Bound states of a network with eleven attractive vertices and three leads

The wires are AC, CD, GH, IK, LN of length 1; AB, CE, DF, EK, FG, FI, HJ, IL, LM of length 2. Half-infinite leads start at B, D and E. A continuous ψ has the energy ∫ψ′² + Σαψ(vertex)², with α = −2 at A, B, D, E, F, G, H, I, J, K and L; α = 0 at C, M and N. Count the levels λ = −κ² below the continuum, and bound them.

Bounds on λ and κ are rounded outwards (lower ones down, upper ones up), and for the supersolution κ coth κℓ is rounded down and κ/sinh κℓ up. Percentages and factors come from the printed bounds, and are rounded up.

For given vertex values, named after the vertices, the least energy is approached with ψ linear on the wires and nearly constant on the leads:

−A²/2 − 3B²/2 + 5C²/2 − D²/2 − E² − F²/2 − G²/2 − H²/2 − 3J²/2 − K²/2 + M²/2 + N² − AB − 2AC − 2CD − CE − DF − EK − FG − FI − 2GH − HJ − 2IK − IL − LM − 2LN
= −(3/2)(B + A/3)² − (1/3)(A + 3C)² − (3/2)(J + H/3)² − (1/3)(H + 3G)² + (5/2)(G − F/5)² + (1/2)(M − L)² + (N − L)² − (3/2)(L + I/3)² + (11/2)(C − 2D/11 − E/11)² − (15/22)(D + 2E/15 + 11F/15)² − (31/30)(E − 2F/31 + 15K/31)² − (71/310)(F + 155I/71 + 10K/71)² + (268/213)(I − 99K/134)² − (63/67)K².

With nine negative squares, there are exactly nine negative levels.

Cutting every wire at its midpoint lowers all levels, and forcing ψ = 0 at a vertex's neighbours raises the lowest. Either way, each attractive vertex is left at the centre of a star, whose κ solves one equation.

vertex | cut star | pinned star
A, G, H, K | κ[tanh(κ/2) + tanh(κ)] = 2, κ ≤ 1.362 | κ[coth(κ) + coth(2κ)] = 2, κ ≥ 0.742
B | κ[1 + tanh(κ)] = 2, κ ≤ 1.109 | κ[1 + coth(2κ)] = 2, κ ≥ 0.98
D | κ[1 + tanh(κ/2) + tanh(κ)] = 2, κ ≤ 0.926 | κ[1 + coth(κ) + coth(2κ)] = 2, κ ≥ 0.368
E | κ[1 + 2 tanh(κ)] = 2, κ ≤ 0.843 | κ[1 + 2 coth(2κ)] = 2, κ ≥ 0.583
F | κ[3 tanh(κ)] = 2, κ ≤ 0.92 | κ[3 coth(2κ)] = 2, κ ≥ 0.517
I, L | κ[tanh(κ/2) + 2 tanh(κ)] = 2, κ ≤ 1.005 | unbound: Σ1/ℓ = 2 ≥ 2
J | κ[tanh(κ)] = 2, κ ≤ 2.066 | κ[coth(2κ)] = 2, κ ≥ 1.99

So −4.27 ≤ λ₁ ≤ −3.96.

For given vertex values, the least energy plus κ²∫ψ² is a quadratic form. Its matrix Q has the diagonal α + κ×(leads) + Σκ coth κℓ and the off-diagonals −κ/sinh κℓ. At κ = 2.01, (κ coth κℓ, κ/sinh κℓ) is (2.083, 0.549) for ℓ = 1; (2.011, 0.073) for ℓ = 2. Rounded down and applied to (1, 1, 1, 1, 1, 1, 1, 1, 1, 20, 1, 1, 1, 1), Q gives

A: 2.094×1 − 0.073×1 − 0.549×1 = 1.472
B: 2.021×1 − 0.073×1 = 1.948
C: 6.177×1 − 0.549×(1 + 1) − 0.073×1 = 5.006
D: 4.104×1 − 0.549×1 − 0.073×1 = 3.482
E: 4.032×1 − 0.073×(1 + 1) = 3.886
F: 4.033×1 − 0.073×(1 + 1 + 1) = 3.814
G: 2.094×1 − 0.073×1 − 0.549×1 = 1.472
H: 2.094×1 − 0.549×1 − 0.073×20 = 0.085
I: 4.105×1 − 0.073×(1 + 1) − 0.549×1 = 3.41
J: 0.011×20 − 0.073×1 = 0.147
K: 2.094×1 − 0.073×1 − 0.549×1 = 1.472
L: 4.105×1 − 0.073×(1 + 1) − 0.549×1 = 3.41
M: 2.011×1 − 0.073×1 = 1.938
N: 2.083×1 − 0.549×1 = 1.534

Such a positive vector with no negative row (a supersolution) makes Q positive semidefinite, so λ₁ ≥ −4.0401. In general Q has one negative pivot for each level below −κ². Take the pivots from A to N.

At κ = 2.002 they are 2.08, 2.00, 6.01, 4.03, 4.01, 4.01, 2.08, 1.93, 4.08, 0.00057, 2.00, 4.08, 2.00, 2.00, and at 2.001 the negative one is J's −0.00043, so −4.0081 ≤ λ₁ ≤ −4.0040.
At κ = 1.263 they are 0.762, 0.488, 3.37, 1.85, 1.81, 1.82, 0.739, −0.054, 2.03, 0.042, 0.413, 2.00, 1.26, 1.18, and at 1.262 the negative ones are H's −0.058 and J's −0.012, so −1.5952 ≤ λ₂ ≤ −1.5926.
At κ = 1.099 they are 0.500, 0.103, 0.911, 0.854, 1.23, 1.30, 0.453, −0.998, 1.58, −0.813, 0.019, 0.701, 1.04, 0.323, and at 1.098 the negative ones are H's −1.0, J's −0.81 and N's −0.41, so −1.2079 ≤ λ₃ ≤ −1.2056.
At κ = 1.091 they are 0.488, 0.083, 0.297, −0.720, 1.79, 1.41, 0.444, −1.05, 1.56, −0.822, 0.022, 0.789, 1.04, 0.438, and at 1.09 the negative ones are D's −1.9, H's −1.1, J's −0.82 and N's −2.0, so −1.1903 ≤ λ₄ ≤ −1.1881.
At κ = 0.799 they are 0.071, −1.92, 1.30, 0.248, 0.228, −0.296, 0.455, −1.71, 1.34, −1.08, 0.304, 0.834, 0.731, 0.049, and at 0.798 the negative ones are B's −2.0, F's −0.41, H's −2.3, J's −1.1 and N's −0.15, so −0.6385 ≤ λ₅ ≤ −0.6368.
At κ = 0.765 they are 0.028, −4.69, 0.745, −0.315, 0.854, 0.648, −0.158, 5.25, 0.683, −1.19, −1.12, 0.842, 0.697, 0.0053, and at 0.764 the negative ones are B's −4.9, D's −0.35, G's −0.16, J's −1.2, K's −1.1 and N's −0.00092, so −0.5853 ≤ λ₆ ≤ −0.5836.
At κ = 0.658 they are −0.10, 0.869, −2.79, 0.870, 0.211, 0.099, −1.56, 0.456, −1.10, −1.08, −0.473, 1.02, 0.618, 0.090, and at 0.657 the negative ones are A's −0.10, C's −2.8, G's −1.6, I's −1.2, J's −1.1, K's −0.55 and N's −0.0058, so −0.4330 ≤ λ₇ ≤ −0.4316.
At κ = 0.524 they are −0.239, −0.071, 46.0, 0.265, −0.138, −0.648, 0.032, −29.2, 0.683, −1.34, −0.356, 1.17, 0.520, 0.079, and at 0.523 the negative ones are A's −0.24, B's −0.075, E's −0.14, F's −0.66, H's −34, J's −1.3, K's −0.39 and N's −0.012, so −0.2746 ≤ λ₈ ≤ −0.2735.
At κ = 0.17 they are −0.471, −0.800, 5.98, −0.467, −0.818, 0.082, −3.42, −0.181, 3.70, −1.61, 0.0062, −0.201, 1.72, 2.50, and at 0.169 the negative ones are A's −0.47, B's −0.80, D's −0.47, E's −0.82, G's −3.5, H's −0.19, J's −1.6, K's −0.0047 and M's −0.34, so −0.02890 ≤ λ₉ ≤ −0.02856.

Against those upper bounds, κ² of the deepest cut stars overstates the binding energies by at most 6.7%, 17%, 54%, 57%, a factor of 3.0, a factor of 2.2, a factor of 2.4, a factor of 3.7 and a factor of 31, and the supersolution, with κ set just above the numerical ground state's, overstates the first by at most 0.91%.